Two-dimensional H in a cavity of radius 8 and in an electric field of 0.1, odd in x: a moment bootstrap for the energy, and which identities to add

An electron moves in the xz plane at distance r from a nucleus of charge 1 fixed at the origin. An electric field of 0.1 is parallel to z. A hard wall confines it to r ≤ 8. E is the lowest level that is odd in x. In atomic units
  H = −∇²/2 + V, with V = z/10 − 1/r.
A large variational calculation gives E ≈ −0.397239 (computed). The task is to prove a lower bound without a basis set.

The configurations are |z| ≤ r with r ≤ 8. The lowest state is unique and has no nodes beyond those that its symmetry forces, so it is χ times a function of r and z, where χ = x. As ∇²χ = 0, ∇²(χf) = χΔf, where Δf = ∇²f + 2∇χ·∇f/χ. Then
  |∇r|² = 1, |∇z|² = 1, ∇r·∇z = z/r, Δr = 3/r, Δz = 0.

Let ψ be the lowest state, ⟨X⟩ the mean of X with weight |ψ|², and g = ∇ ln(ψ/χ). For any function f, ⟨f(H − E)⟩ = 0, which after integrating by parts reads
  ⟨f|g|²/2 + f(V − E) − Δf/4⟩ = 0.
For any vector field Y, integrating by parts gives
  ⟨Y·g + div Y/2⟩ = 0,
where div includes the weight |χ|², so that div(h∇v) = ∇h·∇v + hΔv. Here Y and ∇f must stay bounded near the charges, have no jumps, and grow at most like a power, so that no boundary term is left. The bootstrap keeps a few of these identities, forgets that they come from a wave function, and allows any probability distribution of the configuration and of g that satisfies them. The bound is the lowest energy of any allowed distribution. An identity that this distribution already satisfies can't improve it alone. One that it violates may not either, if other distributions tie with it. To prove a bound, add the identities with multipliers, so that f and Y become sums. Completing the square in g gives
  ⟨f(V − E) − Δf/4 + div Y/2 − |Y|²/(2f)⟩ ≤ 0, provided that f ≥ 0.
So if the function in these brackets is nowhere negative with E₀ in place of E, then (E − E₀)⟨f⟩ ≥ 0, and E ≥ E₀. “Proved” means that this was verified rigorously for all configurations by Bernstein subdivision. Proved bounds are rounded down, and the gaps and their percentages come from the bounds and E as printed. Limits are for ε → 0⁺, and a vanishing probability can still add to a mean that is large there. The distributions are rounded, so they meet even the kept identities only to within about 3% of their terms.

Each round scans a list of 28 simple identities for single additions, taking each f with its matching Y. It also looks for groups, by adding all the identities up to some degree and, if they gain, dropping the least useful in turn. It sets aside additions that gain too little, are numerically doubtful, or would bring more than 6 new identities or 17 in all. Of the rest it keeps the one with the largest estimate of ln(old gap/new gap)/(n + 1), even if another has a better bound. Here n is the number of identities added, and the gap is to the computed E. Any other additions shown are picked afterwards, and only if their bounds are worse and don't nearly tie. The tests on the distributions also come afterwards, and play no part in the choice.

Start with (1) and (2):
  (1) f = 1: ⟨|g|²⟩/2 + ⟨z⟩/10 − ⟨1/r⟩ − E = 0.
  (2) Y = ∇r: ⟨∇r·g⟩ + 3⟨1/r⟩/2 = 0.
With f = 1 and Y = 0.67∇r, E ≥ −1.03 is proved, which leaves a gap of 0.63 to the computed E.
The allowed distribution with the lowest energy is about this one (computed), which no wave function has:
  probability 1 at r = 8, z = −8 (at the wall, along −z), with g = −0.67∇r
  probability 0.32ε at r = ε, z = 0 (at the origin, at 90° to +z), with g = −0.67∇r

Round 1. Some of the candidate identities, tested on this distribution with E = −1.03:
  (3) f = r: ⟨r|g|²⟩/2 − 3⟨1/r⟩/4 − 1 + ⟨rz⟩/10 − E⟨r⟩ = 0.
    Here the left side is 1.80 − 0.33 − 1.00 − 6.40 + 8.24 ≈ 2.31.
  (4) Y = r∇r: ⟨r∇r·g⟩ + 2 = 0.
    Here the left side is −5.36 + 2.00 ≈ −3.36.
  (5) Y = z∇r: ⟨z∇r·g⟩ + 2⟨z/r⟩ = 0.
    Here the left side is 5.36 − 2.00 ≈ 3.36.
  (6) Y = ∇z: ⟨∇z·g⟩ = 0.
    Here the left side is 0.670.
Adding identities to those kept so far would give (computed):
  (3) and (4): E ≥ −0.91
  (5): E ≥ −0.94
  (6): E ≥ −0.78
Keep (6). With f = 1 and Y = 0.8∇r + 0.66∇z, E ≥ −0.79 is proved, which leaves a gap of 0.39.

Round 2. Some of the candidate identities:
  (7) Y = r∇z: ⟨r∇z·g⟩ + ⟨z/r⟩/2 = 0.
  (8) f = r²: ⟨r²|g|²⟩/2 − 2 − ⟨r⟩ + ⟨r²z⟩/10 − E⟨r²⟩ = 0.
  (9) Y = r²∇z: ⟨r²∇z·g⟩ + ⟨z⟩ = 0.
  (10) Y = z∇z: ⟨z∇z·g⟩ + 1/2 = 0.
  (11) Y = z²∇r: ⟨z²∇r·g⟩ + 5⟨z²/r⟩/2 = 0.
Adding identities to those kept so far would give (computed):
  (3), (7), (8) and (9): E ≥ −0.52
  (7): E ≥ −0.77
  (10): E ≥ −0.77
  (11): E ≥ −0.76
  (3) and (4): E ≥ −0.74
Keep (3), (7), (8) and (9). Leaving one of them out would give, for example (computed):
  (3), (7) and (8) alone: E ≥ −0.69
  (3), (7) and (9) alone: E ≥ −0.68
With f = 1 + 0.576r − 0.07r² and Y = 1.19∇r + (−0.28 + 0.9r − 0.1r²)∇z, E ≥ −0.52 is proved, which leaves a gap of 0.12.

Round 3. Some of the candidate identities:
  (12) Y = r²∇r: ⟨r²∇r·g⟩ + 5⟨r⟩/2 = 0.
  (13) f = z: ⟨z|g|²⟩/2 + ⟨z²⟩/10 − ⟨z/r⟩ − E⟨z⟩ = 0.
  (14) Y = r³∇r: ⟨r³∇r·g⟩ + 3⟨r²⟩ = 0.
  (15) f = r³: ⟨r³|g|²⟩/2 − 15⟨r⟩/4 − ⟨r²⟩ + ⟨r³z⟩/10 − E⟨r³⟩ = 0.
  (16) f = z²: ⟨z²|g|²⟩/2 − 1/2 − ⟨z²/r⟩ + ⟨z³⟩/10 − E⟨z²⟩ = 0.
Adding identities to those kept so far would give (computed):
  (12): E ≥ −0.509
  (4), (12), (13), (14) and (15): E ≥ −0.460
  (4): E ≥ −0.514
  (11) and (16): no gain (meaning under about 1% of what is left to gain)
Keep (4), (12), (13), (14) and (15). Leaving one of them out would give, for example (computed):
  (4), (12), (13) and (14) alone: E ≥ −0.489
  (4), (12), (13) and (15) alone: E ≥ −0.485
With f = 1 − 0.382r + 0.01z + 0.09r² − 0.007r³ and Y = (0.4758 − 0.193r + 0.05r² − 0.004r³)∇r + (−0.1 + 0.198r − 0.023r²)∇z, E ≥ −0.463 is proved, which leaves a gap of 0.066.
One more round was tried, but did not end in a better proved bound.

With 12 identities, the gap is 10% of the first one.